Thermal correlation of the spin-½ XXZ model on the medial martini lattice at T = 16

The infinite medial martini lattice has sites A to F in each cell (x,y). The bonds are A–B, A–C, A–E(1,−1), A–F(0,−1), B–C, B–D, B–E, C–D, C–F, D–E, D–F, E–F(−1,0) and their translates, where a bare letter means cell 0. Each site has Pauli matrices X, Y, Z, and H is the sum of XᵢXⱼ + YᵢYⱼ + 2 ZᵢZⱼ over bonds. Bound ⟨Z₁Z₂⟩, where spin 1 is on A and spin 2 is on B, in any equilibrium state at temperature T = 16 that has all of H's symmetries.

Bounds are rounded outwards (lower ones down, upper ones up), unless marked "about". Gaps come from the printed numbers.

In equilibrium no local operator a can lower the free energy, which gives the energy–entropy balance ⟨a†[H,a]⟩/T ≥ ⟨a†a⟩ ln(⟨a†a⟩/⟨aa†⟩). The right side is convex, and so at least its tangent (1 + t)⟨a†a⟩ − c⟨aa†⟩ whenever c ≥ eᵗ.

Number the nearby sites 3 = C, 4 = E(1,−1), 5 = F(0,−1), 6 = D, 7 = E. Then [H, X₁] = −2iZ₁Y₂ + 4iY₁Z₂ − 2iZ₁Y₃ + 4iY₁Z₃ − 2iZ₁Y₄ + 4iY₁Z₄ − 2iZ₁Y₅ + 4iY₁Z₅ and [H, Z₁] = −2iY₁X₂ + 2iX₁Y₂ − 2iY₁X₃ + 2iX₁Y₃ − 2iY₁X₄ + 2iX₁Y₄ − 2iY₁X₅ + 2iX₁Y₅, and so on. Symmetry, with complex conjugation, reduces the averages needed below to m₁ = ⟨Z₁Z₂⟩, m₂ = ⟨X₁X₂⟩, m₃ = ⟨X₂X₃⟩, m₄ = ⟨Z₂Z₃⟩, m₅ = ⟨Z₁Z₆⟩, m₆ = ⟨Z₁Z₇⟩, m₇ = ⟨X₁X₄⟩, m₈ = ⟨X₁X₆⟩, m₉ = ⟨X₁X₇⟩, m₁₀ = ⟨Z₁Z₄⟩, m₁₁ = ⟨Z₂Z₄⟩, m₁₂ = ⟨Z₂Z₅⟩, m₁₃ = ⟨X₂X₄⟩ and m₁₄ = ⟨X₂X₅⟩. Each inequality is scaled to whole numbers.

For a lower bound:
a = X₂ + iZ₁Y₂ has ⟨a†a⟩ = 2 − 2m₁, ⟨aa†⟩ = 2 + 2m₁ and ⟨a†[H,a]⟩ = 8 − 8m₁ − 16m₂ − 8m₃ − 16m₄ + 8m₅ + 8m₆ − 8m₇, and with t = 1, c = 11/4 gives 4 + 18m₁ − 2m₂ − m₃ − 2m₄ + m₅ + m₆ − m₇ ≥ 0.
a = X₂ − X₁ − iY₁Z₂ + iZ₁Y₂ has ⟨a†a⟩ = 4 − 4m₁ − 8m₂, ⟨aa†⟩ = 4 + 4m₁ and ⟨a†[H,a]⟩ = 24 − 32m₁ − 56m₂ − 8m₃ − 8m₄ + 8m₅ + 8m₆ − 16m₇ + 8m₈ + 8m₉ − 16m₁₀ + 8m₁₁ + 8m₁₂ + 8m₁₃ + 8m₁₄, and with t = 1, c = 11/4 gives 9 + 34m₁ + 25m₂ − m₃ − m₄ + m₅ + m₆ − 2m₇ + m₈ + m₉ − 2m₁₀ + m₁₁ + m₁₂ + m₁₃ + m₁₄ ≥ 0.
The positive operator (1 + Z₂Z₃)(1 + Z₁Z₃) gives 1 + 2m₁ + m₄ ≥ 0.
Added with weights 12, 1, 24, these make 81 + 298m₁ + m₂ − 13m₃ − m₄ + 13m₅ + 13m₆ − 14m₇ + m₈ + m₉ − 2m₁₀ + m₁₁ + m₁₂ + m₁₃ + m₁₄ ≥ 0. As no m exceeds 1 in size, m₁ ≥ −72/149, about −0.483.

For an upper bound:
a = X₂ − iZ₁Y₂ has ⟨a†a⟩ = 2 + 2m₁, ⟨aa†⟩ = 2 − 2m₁ and ⟨a†[H,a]⟩ = −8 − 24m₁ − 8m₂ − 8m₃ − 16m₄ − 8m₅ − 8m₆ − 8m₇, and with t = 1/2, c = 5/3 gives −1 − 47m₁ − 3m₂ − 3m₃ − 6m₄ − 3m₅ − 3m₆ − 3m₇ ≥ 0.
a = X₂ + X₁ − iY₁Z₂ − iZ₁Y₂ has ⟨a†a⟩ = 4 + 4m₁, ⟨aa†⟩ = 4 − 4m₁ + 8m₂ and ⟨a†[H,a]⟩ = −8 − 32m₁ − 16m₂ − 16m₃ − 24m₄ − 8m₅ − 8m₆ − 16m₇ − 16m₁₀ − 8m₁₁ − 8m₁₂, and with t = 1, c = 11/4 gives 5 − 42m₁ + 42m₂ − 2m₃ − 3m₄ − m₅ − m₆ − 2m₇ − 2m₁₀ − m₁₁ − m₁₂ ≥ 0.
The positive operator (1 − Z₂Z₇)(1 + Z₁Z₇) gives 1 − 2m₁ + m₆ ≥ 0.
The positive operator (1 + Z₂Z₃)(1 − Z₁Z₃) gives 1 − 2m₁ + m₄ ≥ 0.
Added with weights 12, 1, 36, 72, these make 101 − 822m₁ + 6m₂ − 38m₃ − 3m₄ − 37m₅ − m₆ − 38m₇ − 2m₁₀ − m₁₁ − m₁₂ ≥ 0. As no m exceeds 1 in size, m₁ ≤ 38/137, about 0.277.

Imposing this for every a on k connected sites, at 12 equally spaced t up to ±0.6875, with stationarity and positive density matrices on k + 1 sites, is a semidefinite program. Gaps are relative to the size of a 14-site cluster's uncertified −0.11.
k | shapes of k sites | unknown averages | m₁ ≥ | m₁ ≤ | gap | time
1 | 2 | 6 | −1.000 | 1.000 | 1818% | 0.1 s
2 | 3 | 14 | −0.322 | −0.017 | 277% | 0.4 s
3 | 7 | 149 | −0.172 | −0.061 | 101% | 7 s

At k = 3, the range is [−0.981, 1.000] without the balance inequalities, [−0.336, −0.056] with only the negative t, [−0.173, −0.057] with only the positive t, and [−0.176, −0.059] with four t up to ±0.5625. Leaving out stationarity changes neither end by as much as 0.001. At other temperatures, with the t spaced to suit, it is [−0.035, −0.026] at T = 64, [−0.075, −0.045] at T = 32, [−0.371, −0.042] at T = 8 and [−0.558, 0.019] at T = 4.